A lower bound worked in full for H₂BGeH₂, (3e, 4o)

The model geometry is planar C2v, with these bond lengths in Å: B–Ge 1.98; B–H1, B–H2 1.20; Ge–H3, Ge–H4 1.54. Angles: H1–B–Ge 119°, H3–Ge–B 125°. H is the Coulomb Hamiltonian of 3 electrons in the 4 natural orbitals of a ²B₁ CASSCF/cc-pVDZ solution, with 19 inner orbitals (10 a₁, 1 a₂, 3 b₁, 5 b₂) kept full.

Orbitals (C2v labels; main atomic weights):
1 (a₁): σ(B–Ge); Ge 4p 36%, B 2p 31%, B 2s 15%
2 (b₁): π(B–Ge); Ge 4p 76%, B 2p 23%
3 (a₁): σ*(B–Ge); Ge 4s 28%, B 2p 24%, B 2s 16%, non-valence 14%
4 (b₁): π*(B–Ge); B 2p 53%, Ge 4p 19%, non-valence 28%

With E_pq = Σ_σ a†_pσ a_qσ, and leaving out the constant energy of the nuclei and inner orbitals, H = Σ h_pq E_pq + ½ Σ (pq|rs)(E_pq E_rs − δ_qr E_ps). The integrals below, rounded to whole millihartrees (mEh), define this finite model, whose lower bounds say nothing about the continuum. Those not related to them by permutation symmetry are zero.
h₁₁ = −1321, h₂₂ = −930, h₃₃ = −724, h₄₄ = −728, h₁₃ = 90, h₂₄ = −103
(11|11) = 492, (22|22) = 317, (33|33) = 455, (44|44) = 399, (11|22) = 336, (11|33) = 451, (11|44) = 393, (22|33) = 326, (22|44) = 313, (33|44) = 391
(12|12) = 39, (13|13) = 104, (14|14) = 41, (23|23) = 30, (24|24) = 71, (34|34) = 32
(11|13) = −81, (11|24) = 68, (12|14) = 30, (12|23) = 18, (12|34) = −25, (13|22) = −2, (13|24) = −62, (13|33) = −92, (13|44) = −80, (14|23) = −4, (14|34) = −30, (22|24) = 5, (23|34) = −2, (24|33) = 57, (24|44) = 67

Enclose its lowest doublet energy E by a trial state and a certificate short enough to check.

Energy bounds are rounded outwards (lower ones down, upper ones up), and floors on eigenvalues and the certificate's constant are rounded down. Gaps come from the printed energies.

The determinant Φ with occupations |2100⟩ has E₀ = 2h₁₁ + h₂₂ + (11|11) + 2(11|22) − (12|12) = −2447. These orthogonal functions have its spin:
E₃₁²Φ/2, with coupling to Φ (13|13) = 104, lies −2h₁₁ + 2h₃₃ − (11|11) + (33|33) − 2(11|22) + 2(22|33) + (12|12) − (23|23) = 1146 above it
E₃₁E₄₂Φ, with squared norm 2 and coupling to Φ 2(13|24) − (14|23) = −120
E₄₁²Φ/2, with coupling to Φ (14|14) = 41
E₂₁E₄₁Φ, with coupling to Φ (12|14) = 30
E₃₂E₂₁Φ, with squared norm 2 and coupling to Φ h₁₃ + (11|13) + (12|23) + (13|22) = 25
On Φ and these, H − E₀ has the lower triangle [0; 104, 1146; −120, −99, 1953; 41, 32, 29, 1015; 30, −2, −36, −31, 731; 25, −40, −40, −30, 17, 1087]. The coefficients 1, −0.08, 0.06, −0.04, −0.04, −0.02 give E ≤ −2447 − 19.1024/1.0176 ≤ −2465.77. Full CI, which is numerically exact, gives E ≤ −2466.178, so the correlation energy E₀ − E is 19.178 mEh.

On 3 electrons, H is a sum over pairs of K = (h + h′)/2 + v, where h and h′ act on the pair's two electrons and v is their repulsion. A doublet has on average 1.5 singlet and 1.5 triplet pairs. Each costs at least K's lowest eigenvalue for its spin (the D condition). The normalized pair 11 has 2×(−1321)/2 + 492 = −829.0, and 12 has (−1321 − 930)/2 + 336 ± 39. Here are K's blocks, as rounded lower triangles, each with a floor on its eigenvalues that was proved by exact elimination.
Singlet 11, 13, 22, 24, 33, 44: [−829.0; −50.9, −467.5; 39.0, 25.5, −613.0; 42.4, −29.0, −65.8, −445.0; 104.0, −66.5, 30.0, −2.8, −269.0; 41.0, −42.4, 71.0, 21.9, 32.0, −329.0] ≥ −863.3
Singlet 12, 14, 23, 34: [−750.5; 46.5, −590.5; 61.0, −87.0, −471.0; −66.0, −65.0, 3.5, −303.0] ≥ −789.2
Triplet 12, 14, 23, 34: [−828.5; −13.5, −672.5; −25.0, 37.0, −531.0; −58.0, −5.0, −7.5, −367.0] ≥ −838.6
Triplet 13, 24: [−675.5; −21.0, −587.0] ≥ −680.3
So E ≥ −1.5×863.3 − 1.5×838.6 ≥ −2552.9, a gap of 452% of the correlation energy.

Holes give the Q condition. The full shell has the Fock elements F₁₁ = −1321 + 492 + 2×336 − 39 + 2×451 − 104 + 2×393 − 41 = 1347, F₂₂ = −930 + 317 + 2×336 − 39 + 2×326 − 30 + 2×313 − 71 = 1197, F₃₃ = −724 + 455 + 2×451 − 104 + 2×326 − 30 + 2×391 − 32 = 1901, F₄₄ = −728 + 399 + 2×393 − 41 + 2×313 − 71 + 2×391 − 32 = 1721, F₁₃ = −235 and F₂₄ = 191, and the energy tr(h + F) = 2463. Its 5 holes have −F for h and the same repulsion, and form 4 singlet and 6 triplet pairs.
Singlet 11, 13, 22, 24, 33, 44: [−181.5; −31.5, −257.0; 39.0, 25.5, −281.5; 42.4, −29.0, −60.5, −345.5; 104.0, −47.0, 30.0, −2.8, −495.5; 41.0, −42.4, 71.0, 27.2, 32.0, −461.5] ≥ −537.4
Singlet 12, 14, 23, 34: [−261.0; 50.3, −333.0; 74.8, −87.0, −418.5; −66.0, −51.3, 7.3, −482.5] ≥ −510.7
Triplet 12, 14, 23, 34: [−339.0; −9.8, −415.0; −38.8, 37.0, −478.5; −58.0, 8.8, −11.3, −546.5] ≥ −568.3
Triplet 13, 24: [−465.0; −21.0, −487.5] ≥ −500.1
So E ≥ 2463 − 4×537.4 − 6×568.3 = −3096.4, a gap of 3286%.

Subtracting squares first does better. Let γ_pq = ⟨E_pq⟩ and Γ_pq,rs = Σ_στ ⟨a†_pσ a†_qτ a_sτ a_rσ⟩ = Γ_qp,sr = Γ_rs,pq in a real state, so that ⟨H⟩ = Σ h_pq γ_pq + ½ Σ (pr|qs) Γ_pq,rs. ‖B‖² is ⟨B†B⟩ summed over any spin components, P†_pq = a†_p↑a†_q↓ + a†_q↑a†_p↓ (one term if p = q), and σ_pq = a†_p σ a_q with Pauli's matrices.
s₁ = ‖σ₁₃ + 0.68σ₁₁ + 0.41σ₃₃ − 0.09σ₃₁‖² = 1.4115γ₁₁ + 3.5043γ₃₃ + 3.8586γ₁₃ − 1.3872Γ₁₁,₁₁ − 2.5738Γ₁₃,₁₃ − 2.1233Γ₁₃,₃₁ − 0.5043Γ₃₃,₃₃ − 3.7128Γ₁₁,₁₃ + 0.54Γ₁₁,₃₃ − 2.2386Γ₁₃,₃₃
s₂ = ‖E₁₃ − 0.4E₂₄ − 0.13E₄₂ + 0.12E₃₁‖² = 0.0144γ₁₁ + 0.0169γ₂₂ + γ₃₃ + 0.16γ₄₄ + 1.0144Γ₁₃,₃₁ + 0.1769Γ₂₄,₄₂ + 0.24Γ₁₁,₃₃ − 0.356Γ₁₂,₃₄ − 0.8312Γ₁₄,₃₂ + 0.104Γ₂₂,₄₄
s₃ = ‖E₁₂ + 0.59E₁₄ + 0.14E₃₂ + 0.05E₄₁‖² = 0.0025γ₁₁ + 1.0196γ₂₂ + 0.3481γ₄₄ + 1.18γ₂₄ + Γ₁₂,₂₁ + 0.3506Γ₁₄,₄₁ + 0.0196Γ₂₃,₃₂ + 0.1Γ₁₁,₂₄ + 0.059Γ₁₁,₄₄ + 0.28Γ₁₂,₂₃ + 1.18Γ₁₂,₄₁ + 0.1652Γ₁₂,₄₃ + 0.014Γ₁₃,₄₂
s₄ = ‖P†₁₁ + 0.34P†₂₂ + 0.09P†₃₃ + 0.05P†₂₄‖² = 1.1287 − γ₁₁ − 0.1181γ₂₂ − 0.0081γ₃₃ − 0.0025γ₄₄ − 0.034γ₂₄ + 0.5Γ₁₁,₁₁ + 0.0578Γ₂₂,₂₂ + 0.0025Γ₂₄,₂₄ + 0.0025Γ₂₄,₄₂ + 0.00405Γ₃₃,₃₃ + 0.34Γ₁₁,₂₂ + 0.1Γ₁₁,₂₄ + 0.09Γ₁₁,₃₃ + 0.034Γ₂₂,₂₄ + 0.0306Γ₂₂,₃₃ + 0.009Γ₂₄,₃₃
s₅ = ‖σ₁₄ + 0.07σ₃₂ − 0.05σ₂₁ − 0.05σ₄₁‖² = 0.015γ₁₁ + 0.0147γ₂₂ + 3γ₄₄ − 0.005Γ₁₂,₁₂ − 0.0025Γ₁₂,₂₁ − 2.005Γ₁₄,₁₄ − 1.0025Γ₁₄,₄₁ − 0.0098Γ₂₃,₂₃ − 0.0049Γ₂₃,₃₂ + 0.3Γ₁₁,₂₄ + 0.3Γ₁₁,₄₄ − 0.01Γ₁₂,₁₄ − 0.28Γ₁₂,₃₄ − 0.005Γ₁₂,₄₁ − 0.14Γ₁₂,₄₃ + 0.021Γ₁₃,₂₂ + 0.014Γ₁₃,₂₄ + 0.007Γ₁₃,₄₂
s₆ = ‖E₁₄ + 0.41E₂₃ + 0.11E₂₁ + 0.06E₄₁‖² = 0.0157γ₁₁ + 0.1681γ₃₃ + γ₄₄ + 0.0902γ₁₃ + 0.0121Γ₁₂,₂₁ + 1.0036Γ₁₄,₄₁ + 0.1681Γ₂₃,₃₂ + 0.22Γ₁₁,₂₄ + 0.12Γ₁₁,₄₄ + 0.0902Γ₁₂,₂₃ + 0.0132Γ₁₂,₄₁ + 0.0492Γ₁₂,₄₃ + 0.82Γ₁₃,₄₂

In ⟨H⟩ − 35.3s₁ − 249.1s₂ − 44s₃ − 112.8s₄ − 68.4s₅ − 83s₆, these coefficients change:
constant: −1.1287×112.8 ≥ −127.32
γ₁₁: −1321 − 1.4115×35.3 − 0.0144×249.1 − 0.0025×44 + 112.8 − 0.015×68.4 − 0.0157×83 ≈ −1264.05
γ₂₂: −930 − 0.0169×249.1 − 1.0196×44 + 0.1181×112.8 − 0.0147×68.4 ≈ −966.76
γ₃₃: −724 − 3.5043×35.3 − 249.1 + 0.0081×112.8 − 0.1681×83 ≈ −1109.84
γ₄₄: −728 − 0.16×249.1 − 0.3481×44 + 0.0025×112.8 − 3×68.4 − 83 ≈ −1071.09
γ₁₃: 180 − 3.8586×35.3 − 0.0902×83 ≈ 36.3
γ₂₄: −206 − 1.18×44 + 0.034×112.8 ≈ −254.08
Γ₁₁,₁₁: 246 + 1.3872×35.3 − 0.5×112.8 ≈ 238.57
Γ₁₂,₁₂: 336 + 0.005×68.4 ≈ 336.34
Γ₁₂,₂₁: 39 − 44 + 0.0025×68.4 − 0.0121×83 ≈ −5.83
Γ₁₃,₁₃: 451 + 2.5738×35.3 ≈ 541.86
Γ₁₃,₃₁: 104 + 2.1233×35.3 − 1.0144×249.1 ≈ −73.73
Γ₁₄,₁₄: 393 + 2.005×68.4 ≈ 530.14
Γ₁₄,₄₁: 41 − 0.3506×44 + 1.0025×68.4 − 1.0036×83 ≈ 10.85
Γ₂₂,₂₂: 158.5 − 0.0578×112.8 ≈ 151.98
Γ₂₃,₂₃: 326 + 0.0098×68.4 ≈ 326.67
Γ₂₃,₃₂: 30 − 0.0196×44 + 0.0049×68.4 − 0.1681×83 ≈ 15.52
Γ₂₄,₂₄: 313 − 0.0025×112.8 ≈ 312.72
Γ₂₄,₄₂: 71 − 0.1769×249.1 − 0.0025×112.8 ≈ 26.65
Γ₃₃,₃₃: 227.5 + 0.5043×35.3 − 0.00405×112.8 ≈ 244.84
Γ₁₁,₁₃: −162 + 3.7128×35.3 ≈ −30.94
Γ₁₁,₂₂: 39 − 0.34×112.8 ≈ 0.65
Γ₁₁,₂₄: 60 − 0.1×44 − 0.1×112.8 − 0.3×68.4 − 0.22×83 = 5.54
Γ₁₁,₃₃: 104 − 0.54×35.3 − 0.24×249.1 − 0.09×112.8 ≈ 15
Γ₁₁,₄₄: 41 − 0.059×44 − 0.3×68.4 − 0.12×83 ≈ 7.92
Γ₁₂,₁₄: 136 + 0.01×68.4 ≈ 136.68
Γ₁₂,₂₃: 36 − 0.28×44 − 0.0902×83 ≈ 16.19
Γ₁₂,₃₄: −124 + 0.356×249.1 + 0.28×68.4 ≈ −16.17
Γ₁₂,₄₁: 60 − 1.18×44 + 0.005×68.4 − 0.0132×83 ≈ 7.33
Γ₁₂,₄₃: −8 − 0.1652×44 + 0.14×68.4 − 0.0492×83 ≈ −9.78
Γ₁₃,₂₂: 36 − 0.021×68.4 ≈ 34.56
Γ₁₃,₂₄: −50 − 0.014×68.4 ≈ −50.96
Γ₁₃,₃₃: −184 + 2.2386×35.3 ≈ −104.98
Γ₁₃,₄₂: −8 − 0.014×44 − 0.007×68.4 − 0.82×83 ≈ −77.15
Γ₁₄,₃₂: −124 + 0.8312×249.1 ≈ 83.05
Γ₂₂,₂₄: 10 − 0.034×112.8 ≈ 6.16
Γ₂₂,₃₃: 30 − 0.0306×112.8 ≈ 26.55
Γ₂₂,₄₄: 71 − 0.104×249.1 ≈ 45.09
Γ₂₄,₃₃: −4 − 0.009×112.8 ≈ −5.02
Sharing each, unrounded, among its equal moments gives new integrals, and a new K.
Singlet 11, 13, 22, 24, 33, 44: [−786.92; −9.04, −718.83; 0.65, 24.44, −662.80; 3.92, −64.06, −85.47, −679.55; 15.00, −61.39, 26.55, −3.55, −620.15; 7.92, −42.43, 45.09, 4.92, 32.00, −672.09] ≥ −788.66
Singlet 12, 14, 23, 34: [−784.90; 8.48, −626.58; 15.17, 16.53, −696.11; −12.97, −100.92, −8.52, −667.47] ≥ −788.69
Triplet 12, 14, 23, 34: [−773.23; 1.16, −648.28; 1.02, −66.53, −727.15; −3.20, −40.92, 4.52, −731.47] ≥ −773.53
Triplet 13, 24: [−571.36; 13.10, −732.86] ≥ −733.92
So E ≥ −127.32 − 1.5×788.69 − 1.5×773.53 = −2470.65, a gap of 23%, and with the short trial state −2470.65 ≤ E ≤ −2465.77.

What each square buys, with the weights optimized afresh each time:
square | E ≥ with those up to it | E ≥ with all but it
s₁ | −2509.0 | −2505.6
s₂ | −2497.0 | −2488.7
s₃ | −2491.6 | −2494.4
s₄ | −2474.8 | −2490.0
s₅ | −2472.2 | −2473.6
s₆ | −2470.6 | −2472.2

A semidefinite program over all squares of aa, a†a† and a†a (DQG) certifies −2468.106 (a gap of 10%, in 0.01 s). Adding T1 and T2′, the sums of two squares of cubic operators whose three-electron terms cancel, gives −2466.189 (a gap of 0.057%, in 0.05 s).